Infinite repulsion and resonating singlets on a graph of seven sites and ten bonds

N electrons, at most one to a site, have the one-particle Hamiltonian T for each spin. Enclose the lowest eigenvalue E₀ for
  (a) T = (−2c₁†c₂ + c₁†c₃ − c₁†c₄ + 2c₂†c₃ − 2c₂†c₄ − 2c₂†c₅ + c₂†c₆ − 2c₂†c₇ + c₃†c₄ + 2c₆†c₇ + h.c.) − 9c₂†c₂ + c₄†c₄ − 6c₅†c₅ − 5c₇†c₇; N = 6
  (b) T = (−c₁†c₂ − c₁†c₃ − c₁†c₄ − c₂†c₃ − c₂†c₄ − 2c₂†c₅ − 4c₂†c₆ − 2c₂†c₇ − c₃†c₄ − 2c₆†c₇ + h.c.) + c₁†c₁ − 16c₂†c₂ + c₄†c₄ + c₅†c₅ − 6c₆†c₆ + c₇†c₇; N = 6
  (c) T = (−c₁†c₂ − 2c₁†c₃ − c₁†c₄ − 2c₂†c₃ − c₂†c₄ − c₂†c₅ − 2c₂†c₆ − c₂†c₇ − 2c₃†c₄ − 2c₆†c₇ + h.c.) − 4c₂†c₂ − 6c₃†c₃ − 6c₆†c₆; N = 6
  (d) T = (−2c₁†c₂ − c₁†c₃ − c₁†c₄ − 2c₂†c₃ − 2c₂†c₄ − c₂†c₅ − c₂†c₆ − c₂†c₇ − c₃†c₄ − c₆†c₇ + h.c.) + c₁†c₁ − 10c₂†c₂ + c₃†c₃ + c₄†c₄ + c₇†c₇; N = 6

Bounds are rounded outwards (lower ones down, upper ones up). Percentages come from the rounded numbers as printed.

(a) Let P remove double occupancy, so that the Hamiltonian is H = PTP, summed over spins. For b = Σ vᵢcᵢ, the positive operator bPb†, summed over spins, acts as 2Σ vᵢ²(1 − nᵢ) minus the cross terms of b†b (Brandt and Giesekus). With b = c₁ + 2c₂ − c₃ + c₄, c₂ + 2c₅, c₂ − c₆ + 2c₇, the vᵢ² add to (1, 6, 1, 1, 4, 1, 4), and
  H = Σ bPb† − 36 + 2n₁ + 3n₂ + 2n₃ + 3n₄ + 2n₅ + 2n₆ + 3n₇.
Filling the six sites with the smallest coefficients gives E₀ ≥ −36 + 14 = −22.

Apply every b† of both spins to the vacuum, and then P. Each Pb† annihilates the result, since Pb†P = Pb† and b†² = 0. Up to a common factor, each b†↑b†↓ places one singlet (i,j) = (c†ᵢ↑c†ⱼ↓ + c†ⱼ↑c†ᵢ↓)/√2 with amplitude vᵢvⱼ. Two coverings of the same sites form loops together, and overlap by (−½)^(N/2 − loops). Each row collects the coverings with the same empty sites:
empty sites | state | squared norm
1 | 4(2,5)(3,4)(6,7) | 16
3 | −4(1,4)(2,5)(6,7) | 16
4 | 4(1,3)(2,5)(6,7) | 16
The squares vanish on this state. Its energy is the rest of H with every nᵢ = 1, less the empty sites' coefficients averaged by these norms: ⟨H⟩ = −19 − (32·2 + 16·3)/48 = −64/3 ≤ −21.3333.

Hence −22 ≤ E₀ ≤ −21.3333, a gap of 50% of the trial energy's depth below the best single configuration (at −20). Numerically (uncertified) E₀ ≈ −21.5087, so the lower bound has 74% of the slack.

(b) With b = c₁ + c₂ + c₃ + c₄, 2c₂ + c₅, 2c₂ + 2c₆ + c₇, the vᵢ² add to (1, 9, 1, 1, 1, 4, 1), and
  H = Σ bPb† − 36 + 3n₁ + 2n₂ + 2n₃ + 3n₄ + 3n₅ + 2n₆ + 3n₇.
Filling the six sites with the smallest coefficients gives E₀ ≥ −36 + 15 = −21.

The projected product has the parts
empty sites | state | squared norm
1 | 4(2,5)(3,4)(6,7) | 16
3 | 4(1,4)(2,5)(6,7) | 16
4 | 4(1,3)(2,5)(6,7) | 16
So ⟨H⟩ = −18 − (32·3 + 16·2)/48 = −62/3 ≤ −20.6666.

Hence −21 ≤ E₀ ≤ −20.6666, a gap of 20% of the trial energy's depth below the best single configuration (at −19). Numerically E₀ ≈ −20.7372, so the lower bound has 79% of the slack.

(c) With b = c₁ + c₂ + 2c₃ + c₄, c₂ + c₅, c₂ + 2c₆ + c₇, the vᵢ² add to (1, 3, 4, 1, 1, 4, 1), and
  H = Σ bPb† − 30 + 2n₁ + 2n₂ + 2n₃ + 2n₄ + 2n₅ + 2n₆ + 2n₇.
Filling the six sites with the smallest coefficients gives E₀ ≥ −30 + 12 = −18.

The projected product has the parts
empty sites | state | squared norm
1 | 4(2,5)(3,4)(6,7) | 16
3 | 2(1,4)(2,5)(6,7) | 4
4 | 4(1,3)(2,5)(6,7) | 16
This state is not zero, the squares vanish on it, and it leaves only the costliest sites empty. The bounds meet, so E₀ = −18.

(d) With b = c₁ + 2c₂ + c₃ + c₄, c₂ + c₅, c₂ + c₆ + c₇, the vᵢ² add to (1, 6, 1, 1, 1, 1, 1), and
  H = Σ bPb† − 24 + 3n₁ + 2n₂ + 3n₃ + 3n₄ + 2n₅ + 2n₆ + 3n₇.
Filling the six sites with the smallest coefficients gives E₀ ≥ −24 + 15 = −9.

The projected product has the parts
empty sites | state | squared norm
1 | (2,5)(3,4)(6,7) | 1
3 | (1,4)(2,5)(6,7) | 1
4 | (1,3)(2,5)(6,7) | 1
This state is not zero, the squares vanish on it, and it leaves only the costliest sites empty. The bounds meet, so E₀ = −9.